Ground-state bootstrap of a double well coupled to two harmonic modes

On the whole of ℝ³, with ħ = 1, H = ½(p_x² + p_y² + p_z²) + V and
  V = (x² − 1)² + 3(y − x)² + 0.5z² + 0.5x²z².
Bound the ground energy E₀ on both sides.

Bounds, including derived ones, are rounded outwards (lower ones down, upper ones up). Widths, growth factors and percentages come from the printed numbers, and keep two significant digits.

Expanded, V = x⁴ + 0.5x²z² + x² − 6xy + 3y² + 0.5z² + 1. The ground state is invariant under z → −z and (x, y) → (−x, −y). The partial derivatives of V are
  V_x = 4x³ + xz² + 2x − 6y
  V_y = −6x + 6y
  V_z = x²z + z
Stationarity, ⟨[H, O]⟩ = 0, gives
  O = xp_x: ⟨p_x²⟩ = 4⟨x⁴⟩ + ⟨x²z²⟩ + 2⟨x²⟩ − 6⟨xy⟩
  O = yp_y: ⟨p_y²⟩ = −6⟨xy⟩ + 6⟨y²⟩
  O = zp_z: ⟨p_z²⟩ = ⟨x²z²⟩ + ⟨z²⟩
  O = xp_y − yp_x: −4⟨x³y⟩ − ⟨xyz²⟩ − 6⟨x²⟩ + 4⟨xy⟩ + 6⟨y²⟩ = 0
So E₀ = ⟨ε⟩, with ε = 3x⁴ + 1.5x²z² + 2x² − 12xy + 6y² + z² + 1.

Every state has ⟨O†O⟩ ≥ 0, and the ground state also has ⟨O†[H, O]⟩ ≥ 0, as O cannot lower its energy. For O = ∂_x + W, with a polynomial W, these are ⟨P⟩ ≥ 0 and ⟨N⟩ ≥ 0, where
  P = xV_x + W² − W_x, N = ½V_xx − 2WV_x + 0.5|∇W|², and likewise in the other variables.

From below:
  O = ∂_x + 1.9x − 1.6y: P₁ = 4x⁴ + x²z² + 5.61x² − 12.08xy + 2.56y² − 1.9
  O = ∂_y − 1.6x + 1.8y: P₂ = 2.56x² − 11.76xy + 9.24y² − 1.8
  O = ∂_z + z: P₃ = x²z² + 2z² − 1
  ε − 0.5P₁ − 0.5P₂ − 0.5P₃ = x⁴ + 0.5x²z² − 2.085x² − 0.08xy + 0.1y² + 3.35
This equals 2.2 + 0.5x²z² + Σ vᵀGv, where the positive pivots of G's Gaussian elimination show that it is a sum of squares:
  v = (x², 1), G = [1, −1.0525; −1.0525, 1.15], pivots ≈ 1.0, 0.042
  v = (y, x), G = [0.1, −0.04; −0.04, 0.02], pivots ≈ 0.10, 0.0040
Hence E₀ ≥ 2.2.

Give weight 1 to x and z and weight 2 to y and each momentum. Both conditions, for all O up to a total weight, and stationarity, for products of two such O, form a semidefinite program in the moments. Its least and greatest ⟨H⟩ bound E₀, and its duals are checked exactly. The width between the bounds is relative to the zero-point energy, E₀ − min V ≈ 3.10.

constraints | free moments | lower | upper | width | seconds
⟨V⟩ with position moments only | 7 | 0 | none | — | 0.05
weight 2, without ⟨O†[H, O]⟩ ≥ 0 | 7 | 2.29 | none | — | 0.06
weight 2 (10 operators) | 7 | 2.29 | 3.36 | 0.35 | 0.09
weight 3 (22 operators) | 21 | 3.058 | 3.27 | 0.068 | 0.1
weight 4 (49 operators) | 39 | 3.10316 | 3.114 | 0.0035 | 0.5
weight 5 (91 operators) | 84 | 3.103831 | 3.10397 | 4.5×10⁻⁵ | 3
weight 6 (168 operators) | 134 | 3.10384991 | 3.10384996 | 1.6×10⁻⁸ | 31

Trial states give E₀ ≤ 3.60 (Hartree product) and E₀ ≤ 3.10385008 (24 oscillator states a variable). The bootstrap's upper bound passes the first at weight 2.

With constraints left out at weight 4, each bound's distance from the opposite end of the best interval, [3.10384991, 3.10384996], grows by the factor in brackets:

restriction | lower | upper
momenta appear in no product | 3.033 (×100) | 3.30 (×19)
no product of two momenta | 3.0989 (×7.2) | 3.174 (×6.9)
no O above weight 2 mixes three variables | 3.10315 (×1.0) | 3.115 (×1.1)
no O of weight 4 acts on y | 3.0999 (×5.7) | 3.177 (×7.2)
no O of weight 4 acts on z | 3.1014 (×3.6) | 3.129 (×2.5)

The same constraints bound other means. The further columns are uncertified.

mean of | certified at weight 4 | a loose optimum at weight 2, without ⟨O†[H, O]⟩ ≥ 0 | Hartree product state
x² | [0.495, 0.509] | 1.033 | 0.58
y² | [0.540, 0.556] | 1.05 | 0.61
z² | [0.4149, 0.4169] | 0.50 | 0.40
xy | [0.376, 0.390] | 0.90 | 0.41
y²z² | [0.2113, 0.2166] | not fixed | 0.24
x²z² | [0.1878, 0.1922] | 0 within 10⁻⁴ | 0.23
x⁴ | [0.561, 0.581] | 1.068 | 0.64
p_x² | [1.168, 1.190] | 0.94 | 1.49

The loose optimum has ⟨x⁴⟩/⟨x²⟩² = 1.00, as if |x| took a single value, while the true ratio is in [2.16, 2.38]. A Gaussian with variances 0.16, 0.2 and 0.4, centred at (0.64, 0.64, 0), gives E₀ ≤ 3.612, above the best upper bound by 16% of the zero-point energy. The harmonic approximation min V + ½Σω, with min V ≈ 0 and ω ≈ 1.41, 1.67, 4.15, gives 3.615, which is provably too high.